When does the well e^(−r) + 4e^(−3r) first bind in the s wave? Pointwise and averaged bounds

Take H = −∇² − g v(r) (ħ = 1, mass ½) in the continuum in three dimensions, with v(r) = e^(−r) + 4e^(−3r). Bound states with ℓ = 0 appear at g = g₁, g₂, …. Write the radial function at zero energy as f/r, and bound g₁ by iterating from f₀ = 1 − e^(−2r). Compare the start 1 − e^(−3r), and the case of v multiplied by e^(−r).

Bounds are rounded outwards (lower ones down, upper ones up), and Temple's parameter ρ is rounded down. Errors and gaps come from the printed numbers.

Let h = Gf be the bounded solution of −h″ = v f with h(0) = 0. G has a positive kernel and eigenvalues 1/gⱼ, so g₁ lies between the extremes of f/Gf for any positive f (Collatz–Wielandt). Put fₙ₊₁ = Gfₙ.

v f₀ = e^(−r) + 3e^(−3r) − 4e^(−5r)
f₁ = 88/75 − e^(−r) − e^(−3r)/3 + 4e^(−5r)/25
f₀/f₁ has its minimum 1/(88/75) = 75/88 ≈ 0.85227 at r = ∞, and has its maximum, from the slopes, 2/(6/5) = 5/3 ≈ 1.6667 at r = 0. Indeed f₀ − (75/88)f₁ = z(1 − z)(75 − 13z + 12z² + 12z³)/88 ≥ 0, with z = e^(−r).
v f₁ = 88e^(−r)/75 − e^(−2r) + 352e^(−3r)/75 − 13e^(−4r)/3 − 88e^(−6r)/75 + 16e^(−8r)/25
f₂ = 829/720 − 88e^(−r)/75 + e^(−2r)/4 − 352e^(−3r)/675 + 13e^(−4r)/48 + 22e^(−6r)/675 − e^(−8r)/100
f₁/f₂ has its minimum (88/75)/(829/720) = 4224/4145 ≈ 1.0191 at r = ∞, and has its maximum, from the slopes, (6/5)/(187/180) = 216/187 ≈ 1.1551 at r = 0. Indeed f₁ − (4224/4145)f₂ = z(1 − z)(182511 − 55089z + 129652z² − 127748z³ + 21472z⁴ − 9504z⁵ − 9504z⁶)/932625 ≥ 0, with z = e^(−r).
v f₂ = 829e^(−r)/720 − 88e^(−2r)/75 + 437e^(−3r)/90 − 704e^(−4r)/135 + 61e^(−5r)/48 − 1408e^(−6r)/675 + 3013e^(−7r)/2700 + 13e^(−9r)/108 − e^(−11r)/25
f₃ = 705685517/648336150 − 829e^(−r)/720 + 22e^(−2r)/75 − 437e^(−3r)/810 + 44e^(−4r)/135 − 61e^(−5r)/1200 + 352e^(−6r)/6075 − 3013e^(−7r)/132300 − 13e^(−9r)/8748 + e^(−11r)/3025
f₂/f₃ has its minimum (829/720)/(705685517/648336150) ≈ 1.0578 at r = ∞, and has its maximum, from the slopes, (187/180)/(357457/374220) = 388773/357457 ≈ 1.0876 at r = 0. Then f₄ is found in the same way, but not written out.

G is symmetric, so aᵢ₊ⱼ = ∫₀^∞ v fᵢ fⱼ dr depends only on i + j, and each aₖ/aₖ₊₁ is a Rayleigh quotient above g₁.
a₀ = 1 + 2/3 − 7/5 + 4/7 = 88/105 ≈ 0.8380952
a₁ = 88/75 − 1/2 + 88/75 − 5/6 − 352/375 + 79/150 + 17/75 − 8/125 = 191/250 = 0.764, a₀/a₁ = 4400/4011 ≈ 1.096983
a₂ = 205628/289575 ≈ 0.7101027, a₁/a₂ = 2212353/2056280 ≈ 1.075901
a₃ = 54128603/81648000 ≈ 0.6629508, a₂/a₃ ≈ 1.071124
a₄ ≈ 0.6195611, a₃/a₄ ≈ 1.070033

Temple's inequality needs a number ρ ≤ g₂. Here Tr G = ∫ r v dr = 13/9 ≈ 1.4444, so g₁ ≤ a₁/a₂ ≤ 1.076 gives g₂ ≥ 1/(13/9 − 1/1.076) ≥ 1.94. With ρ = 1.94, g₁ ≥ (ρaₖ₊₁ − aₖ)/(ρaₖ₊₂ − aₖ₊₁) if the numerator is positive, and k = 0 gives about 0.644065/0.613599. The row for fₙ gives the extremes of fₙ₋₁/fₙ, and then Temple's lower and Rayleigh's upper bound from the unrounded moments up to a₂ₙ, each pair with its relative gap.

iterate | least ratio | greatest | gap/g₁ | Temple | Rayleigh | gap/g₁
f₁ | 0.85 | 1.67 | 77% | 1.049 | 1.0760 | 2.5%
f₂ | 1.019 | 1.156 | 13% | 1.0686 | 1.07004 | 0.13%
f₃ | 1.057 | 1.088 | 2.9% | 1.069654 | 1.069726 | 0.0067%
f₄ | 1.0669 | 1.0738 | 0.65% | 1.0697052 | 1.06970896 | 0.00035%

A validated node count gives 1.069708046 < g₁ < 1.069708047, and g₂ ≈ 4.655. Measured from the middle of that interval, the last step divided the least ratio's error by 4.5 and Rayleigh's by 20. Knowing g₂ ≥ 4.65 would raise Temple's bound at f₂ to 1.0697066, and cut its error from 0.10% to 0.00014%.

Starting instead from f₀ = 1 − e^(−3r):
v f₀ = e^(−r) + 4e^(−3r) − e^(−4r) − 4e^(−6r)
f₁ = 61/48 − e^(−r) − 4e^(−3r)/9 + e^(−4r)/16 + e^(−6r)/9
f₀/f₁ has its minimum 1/(61/48) = 48/61 ≈ 0.78689 at r = ∞, and has its maximum, from the slopes, 3/(17/12) = 36/17 ≈ 2.1176 at r = 0. Indeed f₀ − (48/61)f₁ = z(1 − z)(144 + 144z + 25z² + 16z³ + 16z⁴)/183 ≥ 0, with z = e^(−r).
v f₁ = 61e^(−r)/48 − e^(−2r) + 61e^(−3r)/12 − 40e^(−4r)/9 + e^(−5r)/16 − 16e^(−6r)/9 + 13e^(−7r)/36 + 4e^(−9r)/9
f₂ = 4550299/3572100 − 61e^(−r)/48 + e^(−2r)/4 − 61e^(−3r)/108 + 5e^(−4r)/18 − e^(−5r)/400 + 4e^(−6r)/81 − 13e^(−7r)/1764 − 4e^(−9r)/729
f₁/f₂ has its minimum (61/48)/(4550299/3572100) = 18158175/18201196 ≈ 0.99764 at r = ∞, and has its maximum, from the slopes, (17/12)/(13283/11340) = 16065/13283 ≈ 1.2094 at r = 0. Indeed f₁ − (18158175/18201196)f₂ = z(1 − z)(701973801 + 48279501z + 360267857z² − 202248379z³ − 195711436z⁴ − 33617100z⁵ − 14347200z⁶ − 14347200z⁷)/2620972224 ≥ 0, with z = e^(−r).
a₀ = 1 + 4/3 − 1/2 − 4/3 + 1/7 + 4/9 = 137/126 ≈ 1.087302
a₁ = 347603/362880 ≈ 0.9579007, a₀/a₁ = 394560/347603 ≈ 1.135088
a₂ = 25788863/29189160 ≈ 0.8835082, a₁/a₂ ≈ 1.084201
So a₁/a₂ gives g₁ ≤ 1.085, an error of 1.4% instead of 0.59%, and f₁/f₂ lies between 0.997 and 1.21, a gap of 20% instead of 13%.

For v multiplied by e^(−r), from f₀ = 1 − e^(−2r):
v f₀ = e^(−2r) + 3e^(−4r) − 4e^(−6r)
f₁ = 47/144 − e^(−2r)/4 − 3e^(−4r)/16 + e^(−6r)/9
f₀/f₁ has an interior minimum just above 2.945 at r ≈ 0.53, and has its maximum, from the slopes, 2/(7/12) = 24/7 ≈ 3.4286 at r = 0.
v f₁ = 47e^(−2r)/144 + 19e^(−4r)/18 − 19e^(−6r)/16 − 23e^(−8r)/36 + 4e^(−10r)/9
f₂ = 6281/57600 − 47e^(−2r)/576 − 19e^(−4r)/288 + 19e^(−6r)/576 + 23e^(−8r)/2304 − e^(−10r)/225
f₁/f₂ has an interior minimum just above 2.9842 at r ≈ 0.59, and has its maximum, from the slopes, (7/12)/(31/160) = 280/93 ≈ 3.0108 at r = 0.
a₀ = 1/2 + 1/2 − 7/6 + 1/2 = 1/3 ≈ 0.3333333
a₁ = 47/288 + 35/192 − 323/864 + 79/1152 + 13/120 − 1/27 = 1927/17280 ≈ 0.1115162, a₀/a₁ = 5760/1927 ≈ 2.989102
a₂ = 2257/60480 ≈ 0.03731812, a₁/a₂ = 13489/4514 ≈ 2.988259
a₃ ≈ 0.0124885529, a₂/a₃ = 10540800/3527491 ≈ 2.988186
a₄ ≈ 0.00417931821, a₃/a₄ ≈ 2.988179
Tr G = 1/2 = 0.5 and g₁ ≤ a₁/a₂ ≤ 2.989 allow ρ = 6.04. Temple's quotient at f₂ is about 0.03811274/0.01275453, so the moments give 2.9881728 ≤ g₁ ≤ 2.98817948, while f₁/f₂ lies between 2.9842 and 3.011. These gaps are 0.00022% and 0.90% of the node count's g₁ ≈ 2.988179.